Six-state clock model on the simple cubic lattice, with J₁, J₂ and J₄

The infinite simple cubic lattice consists of the integer points (x, y, z), with metric R² = x² + y² + z². Each site has an angle φ that is a multiple of 60°, and H = Σ 2J cos(φᵢ − φⱼ), counting each pair once, with couplings labelled by symmetry class.

class | R² | example | pairs per site
1 | 1 | (0,0,0) to (1,0,0) | 3
2 | 2 | (0,0,0) to (1,1,0) | 6
4 | 4 | (0,0,0) to (2,0,0) | 3

Bound the ground-state energy per site, E₀, for (J₁, J₂, J₄) = (2, 1, −1), (−3, 1, −1), (−6, −1, 3), (5, −1, 3) and (−2, 1, 1).

With spatial averages C = ⟨2cos(φᵢ − φⱼ)⟩, the energy per site is E = 3J₁C₁ + 6J₂C₂ + 3J₄C₄. An inequality that holds in every state of a small cluster can be averaged over all the cluster's symmetry images. That makes it a linear constraint on these moments in any configuration, periodic or not. Below, a, b, c, … are the values on a cluster's sites, in order, and brackets give the classes of their pairs. Each step adds a constraint that the last optimum violates, and minimizes E again. The steps were picked from a wider search, with the final certificate known.

For (2, 1, −1), E = 6C₁ + 6C₂ − 3C₄. Term by term, E ≥ −30 at the moments (C₁, C₂, C₄) = (−2, −2, 2).
On the right triangle a (0,0,0), b (1,0,0), c (0,1,0) [ab, ac in class 1; bc in 2], with [ab] for 2cos(a − b), 3[ab] + 3[ac] + 2[bc] ≥ −8 in all 6³ states, so L₁ = 4 + 3C₁ + C₂ ≥ 0. It was −4 at the last optimum; now linear programming gives E ≥ −22 at (−2/3, −2, 2).
On the equilateral triangle a (1,0,0), b (0,1,0), c (0,0,1) [all pairs in class 2], [ab] + [ac] + [bc] ≥ −3 in all 6³ states, so L₂ = 1 + C₂ ≥ 0. It was −1; now E ≥ −18 at (−1, −1, 2).
On the square a (0,0,0), b (1,0,0), c (0,1,0), d (1,1,0) [ab, ac, bd, cd in 1; ad, bc in 2], [ab] + [ac] + [ad] + [bc] + [bd] + [cd] ≥ −4 in all 6⁴ states, so L₃ = 2 + 2C₁ + C₂ ≥ 0. It was −1; now E ≥ −15 at (−1/2, −1, 2).
On the regular tetrahedron a (0,0,0), b (1,1,0), c (1,0,1), d (0,1,1) [all pairs in class 2], [ab] + [ac] + [ad] + [bc] + [bd] + [cd] ≥ −4 in all 6⁴ states, so L₄ = 2 + 3C₂ ≥ 0. It was −1; now E ≥ −14 at (−2/3, −2/3, 2).
The certificate is E + 14 = 3L₃ + L₄ + 3(2 − C₄), in which no term is negative. From above, a search of periodic cells suggests φ = 300° where y + z ≡ 0 mod 2; otherwise φ = 120° (2-site cell). Per cell 2cos(φᵢ − φⱼ) sums to −4 over 6, −8 over 12 and 12 over 6 pairs, which matches the optimum, so E₀ = −14.
Relative to the ordering energy (a uniformly random configuration’s energy minus this one’s), 14, the gap went 114%, 57%, 29%, 7.1%, 0, and dropping one constraint reopens it to 19% (L₃) or 7.1% (L₄). The simpler choice of φ = 0° everywhere has moments (2, 2, 2), so the certificate's nonzero terms are L₃ = 8 and L₄ = 8, and it lies 3·8 + 8 = 32 above the lower bound.

For (−3, 1, −1), E = −9C₁ + 6C₂ − 3C₄. With L₁ to L₄, E ≥ −28 at (2, −2/3, 2).
On the sites of L₁, −3[ab] − 3[ac] + 2[bc] ≥ −8 in all 6³ states, so L₅ = 4 − 3C₁ + C₂ ≥ 0. It was −8/3; now E ≥ −20 at (10/9, −2/3, 2).
On the sites of L₃, −[ab] − [ac] + [ad] + [bc] − [bd] − [cd] ≥ −4 in all 6⁴ states, so L₆ = 2 − 2C₁ + C₂ ≥ 0. It was −8/9; now E ≥ −16 at (2/3, −2/3, 2).
The certificate is E + 16 = (1/2)L₄ + (9/2)L₆ + 3(2 − C₄). Take φ = 180° where z ≡ 0 mod 2; otherwise φ = 0° (2-site cell). Per cell 2cos(φᵢ − φⱼ) sums to 4 over 6, −8 over 12 and 12 over 6 pairs, which matches the optimum, so E₀ = −16.
Relative to the ordering energy, 16, the gap went 75%, 25%, 0, and dropping one constraint reopens it to 3.1% (L₄) or 25% (L₆). For general couplings the multipliers are (J₁ + 4J₂)/2 on L₄, −3J₁/2 on L₆ and −3J₄ on (2 − C₄). Varying J₂ alone, the proof holds for J₂ ≥ 3/4. Below 3/4 the structure is beaten by φ = 0° everywhere, with moments (2, 2, 2).

For (−6, −1, 3), E = −18C₁ − 6C₂ + 9C₄. With L₁ to L₆, E ≥ −66 at (2, 2, −2).
On (0,0,0), (1,0,0), (2,0,0) [ab, bc in 1; ac in 4], −3[ab] + 2[ac] − 3[bc] ≥ −8 in all 6³ states, so L₇ = 4 − 3C₁ + C₄ ≥ 0. It was −4; now E ≥ −42 at (2/3, 2, −2).
On (0,0,0), (2,0,0), (1,1,0) [ac, bc in 2; ab in 4], 2[ab] − 3[ac] − 3[bc] ≥ −8 in all 6³ states, so L₈ = 4 − 3C₂ + C₄ ≥ 0. It was −4; now E ≥ −34 at (2/3, 2/3, −2).
On the sites of L₈, 2[ab] − [ac] − [bc] ≥ −4 in all 6³ states, so L₉ = 2 − C₂ + C₄ ≥ 0. It was −2/3; now E ≥ −33 at (1, 1, −1).
On the square a (0,−1,0), b (−1,0,0), c (1,0,0), d (0,1,0) [ab, ac, bd, cd in 2; ad, bc in 4], −[ab] − [ac] + [ad] + [bc] − [bd] − [cd] ≥ −4 in all 6⁴ states, so L₁₀ = 2 − 2C₂ + C₄ ≥ 0. It was −1; now E ≥ −30 at (2, 2, 2).
The certificate is E + 30 = 6L₇ + 3L₁₀. Take φ = 0° everywhere. Per cell 2cos(φᵢ − φⱼ) sums to 6 over 3, 12 over 6 and 6 over 3 pairs, which matches the optimum, so E₀ = −30.
Relative to the ordering energy, 30, the gap went 120%, 40%, 13%, 10%, 0, and dropping one constraint reopens it to 20% (L₇) or 10% (L₁₀). For general couplings the multipliers are 3J₂ + 3J₄ on L₇, −3J₂ on L₁₀ and −3J₁ − 9J₂ − 9J₄ on (2 − C₁). Varying J₂ alone, the proof holds for −3 ≤ J₂ ≤ −1.

For (5, −1, 3), E = 15C₁ − 6C₂ + 9C₄. With L₁ to L₁₀, E ≥ −33 at (−1, 0, −2).
On the sites of L₇, 3[ab] + 2[ac] + 3[bc] ≥ −8 in all 6³ states, so L₁₁ = 4 + 3C₁ + C₄ ≥ 0. It was −1; now E ≥ −28 at (−2/3, 0, −2).
On the sites of L₇, [ab] + 2[ac] + [bc] ≥ −4 in all 6³ states, so L₁₂ = 2 + C₁ + C₄ ≥ 0. It was −2/3; now E ≥ −27 at (−1, 1/2, −1).
The certificate is E + 27 = 3L₁₀ + (9/2)L₁₁ + (3/2)L₁₂. Take φ = 240° where x + y − z ≡ 0 mod 3; φ = 120° for 1; otherwise φ = 0° (3-site cell). Per cell 2cos(φᵢ − φⱼ) sums to −9 over 9, 9 over 18 and −9 over 9 pairs, which matches the optimum, so E₀ = −27.
Relative to the ordering energy, 27, the gap went 22%, 3.7%, 0, and dropping one constraint reopens it to 11% (L₁₀), 11% (L₁₁) or 3.7% (L₁₂). As C₁ = −1 + (1/2)L₁₁ − (1/2)L₁₂, any configuration within ε of E₀ has −1 − (1/3)ε ≤ C₁ ≤ −1 + (1/9)ε.

For (−2, 1, 1), E = −6C₁ + 6C₂ + 3C₄. With L₁ to L₁₂, E ≥ −14 at (2/3, −2/3, −2).
On the sites of L₇, −[ab] + 2[ac] − [bc] ≥ −4 in all 6³ states, so L₁₃ = 2 − C₁ + C₄ ≥ 0. It was −2/3; now E ≥ −12 at (2/3, −2/3, −4/3).
On the centred octahedron a (0,0,−1), b (0,−1,0), c (−1,0,0), d (0,0,0), e (1,0,0), f (0,1,0), g (0,0,1), add these lines, whose means follow the arrows:
  −3([ad] + [bd] + [cd] + [de] + [df] + [dg]) → −18C₁
  2([ab] + [ac] + [ae] + [af] + [bc] + [be] + [bg] + [cf] + [cg] + [ef] + [eg] + [fg]) → 24C₂
  2([ag] + [bf] + [ce]) → 6C₄
Over 6⁷ states the least sum is −16, so L₁₄ = 8 − 9C₁ + 12C₂ + 3C₄ ≥ 0. It was −10; now E ≥ −7 at (1, 1/3, −1).
The certificate is E + 7 = (3/2)L₁₃ + (1/2)L₁₄. Take φ = 300° where 2x + 3y − 2z ≡ 0, 1 mod 12; φ = 240° for 10, 11; φ = 180° for 8, 9; φ = 120° for 6, 7; φ = 60° for 4, 5; otherwise φ = 0° (12-site cell). Per cell 2cos(φᵢ − φⱼ) sums to 24 over 36, 12 over 72 and −48 over 36 pairs, and the moments are (2/3, 1/6, −4/3), so E₀ = −7.
Relative to the ordering energy, 7, the gap went 100%, 71%, 0, and dropping one constraint reopens it to 4.8% (L₁₃) or 71% (L₁₄). The simpler choice of φ = 240° where 2x + 2y − z ≡ 0 mod 8; φ = 180° for 7; φ = 60° for 4; φ = 0° for 3; φ = 300° for 1, 2; otherwise φ = 120° (8-site cell) has moments (5/12, 0, −4/3), so the certificate's nonzero terms are L₁₃ = 1/4 and L₁₄ = 1/4, and it lies (3/2)·(1/4) + (1/2)·(1/4) = 1/2 above the lower bound.

The searches whose results were kept took 0.8 s.